Binary alloy on the simple cubic lattice, with V₁, V₃ and W

The infinite simple cubic lattice consists of the integer points (x, y, z), with metric R² = x² + y² + z². Each site has an occupation n = 0 or 1, and H = Σ V nᵢnⱼ + Σ W nᵢnⱼnₖ, counting each pair once, with couplings labelled by symmetry class. A solute atom has n = 1, and a host atom n = 0. W acts on every image of the right triangle (0,0,0), (1,1,0), (0,0,1) (24 per site).

class | R² | example | pairs per site
1 | 1 | (0,0,0) to (1,0,0) | 3
3 | 3 | (0,0,0) to (1,1,1) | 4

Bound the least energy per site E₀ at each concentration θ from 0 to 1, for (V₁, V₃, W) = (20, −6, −1), (20, 8, −3), (10, 1, 1), (12, −7, 3) and (−3, −1, 1).

With spatial averages θ = ⟨n⟩, P = ⟨nᵢnⱼ⟩ and T = ⟨nᵢnⱼnₖ⟩, the energy per site is E = 3V₁P₁ + 4V₃P₃ + 24WT. An inequality that holds in every state of a small cluster can be averaged over all the cluster's symmetry images. That makes it a linear constraint on these moments in any configuration, periodic or not. Below, a, b, c, … are the values on a cluster's sites, in order, and brackets give the classes of their pairs. Coexisting domains of two structures attain the chord between their points (θ, E). Kanamori's method proves a chord to be E₀ by writing E minus the chord as a sum of nonnegative terms.

For (20, −6, −1), E = 60P₁ − 24P₃ − 24T. A search of periodic cells suggests these structures, with moments (θ, P₁, P₃, T):
I: the pure host; (0, 0, 0, 0); E = 0
II: solute atoms only at (0,0,0), with periods (1,1,1), (1,−1,1), (−1,1,1) (4-site cell, space group Im-3m); (1/4, 0, 1/4, 0); E = −6
III: solute atoms only where y + z ≡ 0 mod 2 (2-site cell, space group P4/mmm); (1/2, 1/6, 1/2, 1/6); E = −6
IV: host atoms only at (0,0,0), with periods (1,1,1), (1,−1,1), (−1,1,1) (4-site cell, space group Im-3m); (3/4, 1/2, 3/4, 1/2); E = 0
V: the pure solute; (1, 1, 1, 1); E = 12

On the right triangle a (0,0,0), b (1,1,0), c (0,0,1) [ac in class 1; abc in T], L₁ = ⟨ac(1−b)⟩ = P₁ − T ≥ 0.
On the right triangle a (0,0,0), b (1,1,0), c (0,0,1) [ac in class 1; bc in 3; abc in T], L₂ = ⟨c(1−a)(1−b)⟩ = θ − P₁ − P₃ + T ≥ 0.
Chord I–II is exact, as E + 24θ = 48L₁ + 24L₂ + 36P₁ ≥ 0.
On a (0,0,0), b (1,0,0), c (0,1,0), d (0,0,1), e (1,1,1) [ab, ac, ad in 1; bc, bd, be, cd, ce, de in a further class 2, with R² = 2; ae in 3], the integer N = 2a+b+c+d−e has ⟨N⟩ = 4θ and ⟨N²⟩ = 8θ + 12P₁ − 4P₃, so (N−1)(N−2) ≥ 0 gives L₃ = 1 − 2θ + 6P₁ − 2P₃ ≥ 0.
Chord II–III is exact, as E + 6 = 36L₁ + 12L₂ + 6L₃ ≥ 0.
On the sites of L₃, N = 2a+b+c+d−e has ⟨N⟩ = 4θ and ⟨N²⟩ = 8θ + 12P₁ − 4P₃, so (N−2)(N−3) ≥ 0 gives L₄ = 3 − 6θ + 6P₁ − 2P₃ ≥ 0.
Chord III–IV is exact, as E − (24θ − 18) = 36L₁ + 12L₂ + 6L₄ ≥ 0.
On (0,0,0), (1,0,0) [in class 1], L₅ = ⟨(1−a)(1−b)⟩ = 1 − 2θ + P₁ ≥ 0.
Chord IV–V is exact, as E − (48θ − 36) = 48L₁ + 24L₂ + 36L₅ ≥ 0.

The formation energies E − 12θ are −9 (II), −12 (III) and −9 (IV). A linear program at fixed θ also bounds E₀, starting from the range that the one-site moment leaves each term alone (Fréchet's inequalities). The table gives its bound at the θ of II, III and IV as larger clusters are admitted, and the worst gap there, relative to the 12 by which III beats a random arrangement with the same θ, which has E = 6.

θ | 1/4 | 1/2 | 3/4 | gap
each term alone (Fréchet) | −12 | −24 | −6 | 150%
plus L on ≤ 3 sites | −6 | −12 | 0 | 50%
plus L on ≤ 5 sites | −6 | −6 | 0 | 0

For (20, 8, −3), E = 60P₁ + 32P₃ − 72T. The candidates are:
I: θ = 0, E = 0
VI: solute atoms only where x + y + z ≡ 0 mod 2 (2-site cell, rock-salt order); (1/2, 0, 0, 0); E = 0
V: θ = 1, E = 20

On (0,0,0), (1,1,0), (0,0,1) [bc in class 3; abc in T], L₆ = ⟨bc(1−a)⟩ = P₃ − T ≥ 0.
Chord I–VI is exact, as E = 60L₁ + 12L₆ + 20P₃ ≥ 0.
Chord VI–V is exact, as E − (40θ − 20) = 40L₁ + 20L₅ + 32L₆ ≥ 0.
At θ = 1/2 the linear program's bound, with Fréchet's inequalities always kept, drops from 0 to −10 without L₁ and −6 without L₆. No other single L matters there.

For (10, 1, 1), E = 30P₁ + 4P₃ + 24T. The candidates are:
I: θ = 0, E = 0
VI: θ = 1/2, E = 0
VII: host atoms only at (0,0,0), (1,1,0), (1,0,1), with periods (2,0,0), (0,2,0), (0,0,2) (8-site cell, space group Pm-3m); (5/8, 1/4, 1/4, 1/8); E = 23/2
VIII: host atoms only where 2x + 2y + z ≡ 0 mod 4 (4-site cell, space group I4/mmm); (3/4, 1/2, 1/2, 1/3); E = 25
IX: host atoms only at (0,0,0), with periods (2,0,0), (0,2,0), (0,0,2) (8-site cell, space group Pm-3m); (7/8, 3/4, 3/4, 5/8); E = 81/2
V: θ = 1, E = 58

Chord I–VI is exact, as E = 30P₁ + 4P₃ + 24T ≥ 0.
On (0,0,0), (1,1,1) [in class 3], L₇ = ⟨(1−a)(1−b)⟩ = 1 − 2θ + P₃ ≥ 0.
On the rectangle a (0,0,0), b (1,1,0), c (0,0,1), d (1,1,1), add these lines, whose means follow the arrows:
  −(a + b + c + d) → −4θ
  abc + abd + acd + bcd → 4T
Over 2⁴ states the least sum is −2, so L₈ = 1 − 2θ + 2T ≥ 0.
Chord VI–VII is exact, as E − (92θ − 46) = 30L₅ + 4L₇ + 12L₈ ≥ 0.
On the cube a (0,0,0), b (1,0,0), c (0,1,0), d (1,1,0), e (0,0,1), f (1,0,1), g (0,1,1), k (1,1,1), add:
  −2(a + b + c + d + e + f + g + k) → −16θ
  −3(ak + bg + cf + de) → −12P₃
  abg + abk + acf + ack + ade + adk + aek + afk + agk + bcf + bcg + bde + bdg + beg + bfg + bgk + cde + cdf + cef + cfg + cfk + def + deg + dek → 24T
Over 2⁸ states the least sum is −10, so L₉ = 5 − 8θ − 6P₃ + 12T ≥ 0.
Chord VII–VIII is exact, as E − (108θ − 56) = 30L₅ + 16L₇ + 2L₉ ≥ 0.
On the sites of L₉, add:
  −3(a + b + c + d + e + f + g + k) → −24θ
  −4(ak + bg + cf + de) → −16P₃
  abg + abk + acf + ack + ade + adk + aek + afk + agk + bcf + bcg + bde + bdg + beg + bfg + bgk + cde + cdf + cef + cfg + cfk + def + deg + dek → 24T
Over 2⁸ states the least sum is −18, so L₁₀ = 9 − 12θ − 8P₃ + 12T ≥ 0.
Chord VIII–IX is exact, as E − (124θ − 68) = 30L₅ + 20L₇ + 2L₁₀ ≥ 0.
Chord IX–V is exact, as E − (140θ − 82) = 24L₂ + 54L₅ + 28L₇ ≥ 0.
The formation energies E − 58θ are −29 (VI), −99/4 (VII), −37/2 (VIII) and −41/4 (IX).

For (12, −7, 3), E = 36P₁ − 28P₃ + 72T. The candidates are:
I: θ = 0, E = 0
II: θ = 1/4, E = −7
VI: θ = 1/2, E = 0
VII: θ = 5/8, E = 11
VIII: θ = 3/4, E = 28
IX: θ = 7/8, E = 51
V: θ = 1, E = 80

Chord I–II is exact, as E + 28θ = 28L₂ + 64P₁ + 44T ≥ 0.
On a (0,0,0), b (1,0,0), c (0,1,0), d (1,1,0), e (0,0,1), add:
  2e − 2(a + b + c) → −4θ
  2(ab + ac) − ae → 3P₁
  −4de → −4P₃
  2bc − (be + ce) → 0, in class 2
  3(ade + bde + cde) → 9T
Over 2⁵ states the least sum is −2, so L₁₁ = 2 − 4θ + 3P₁ − 4P₃ + 9T ≥ 0.
Chord II–VI is exact, as E − (28θ − 14) = (10/3)L₃ + (16/3)L₁₁ + 24T ≥ 0.
On the tetrahedron a (0,0,0), b (1,0,0), c (1,1,0), d (0,0,1) [ab in 1; cd in 3; acd, bcd in T], L₁₂ = ⟨abcd + (1−a)(1−b)(1−d) + d(1−a)(1−b)(1−c)⟩ = 1 − 2θ + P₁ − P₃ + 2T ≥ 0.
Chord VI–VII is exact, as E − (88θ − 44) = 8L₅ + 8L₈ + 28L₁₂ ≥ 0.
Chord VII–VIII is exact, as E − (136θ − 74) = 36L₅ + 8L₇ + 6L₉ ≥ 0.
Chord VIII–IX is exact, as E − (184θ − 110) = 36L₅ + 20L₇ + 6L₁₀ ≥ 0.
Chord IX–V is exact, as E − (232θ − 152) = 72L₂ + 108L₅ + 44L₇ ≥ 0.
The formation energies E − 80θ are −27 (II), −40 (VI), −39 (VII), −32 (VIII) and −19 (IX).

For (−3, −1, 1), E = −9P₁ − 4P₃ + 24T. The candidates are:
I: θ = 0, E = 0
X: solute atoms only where z ≡ 0 mod 2 (2-site cell, space group P4/mmm); (1/2, 1/3, 0, 0); E = −3
XI: host atoms only at (0,0,0), (1,0,0), (0,1,0), with periods (2,0,0), (0,2,0), (0,0,2) (8-site cell, space group P4/mmm); (5/8, 5/12, 1/4, 1/8); E = −7/4
XII: host atoms only at (0,0,0), with periods (1,0,0), (0,2,0), (0,0,2) (4-site cell, space group P4/mmm); (3/4, 7/12, 1/2, 1/3); E = 3/4
IX: θ = 7/8, E = 21/4
V: θ = 1, E = 11

On a (0,0,0), b (1,0,0), c (0,1,0), d (0,0,1), e (1,1,1), add:
  3a + e → 4θ
  −2(ab + ac + ad) → −6P₁
  −3ae → −3P₃
  bc + bd + cd − (be + ce + de) → 0, in class 2
  2(abe + ace + ade) → 6T
Over 2⁵ states the least sum is 0, so L₁₃ = 4θ − 6P₁ − 3P₃ + 6T ≥ 0.
Chord I–X is exact, as E + 6θ = (3/2)L₁₃ + (1/2)P₃ + 15T ≥ 0.
Chord X–XI is exact, as E − (10θ − 8) = (1/2)L₇ + (15/2)L₈ + (3/2)L₁₃ ≥ 0.
Chord XI–XII is exact, as E − (20θ − 57/4) = 8L₇ + (5/4)L₉ + (3/2)L₁₃ ≥ 0.
Chord XII–IX is exact, as E − (36θ − 105/4) = 9L₂ + 15L₇ + (5/4)L₁₀ ≥ 0.
Chord IX–V is exact, as E − (46θ − 35) = 24L₂ + 15L₅ + 20L₇ ≥ 0.
The formation energies E − 11θ are −17/2 (X), −69/8 (XI), −15/2 (XII) and −35/8 (IX). At θ = 1/2 the linear program's bound drops from −3 to −9/2 without L₁₃. No other single L matters there.

The searches whose results were kept took 2 s.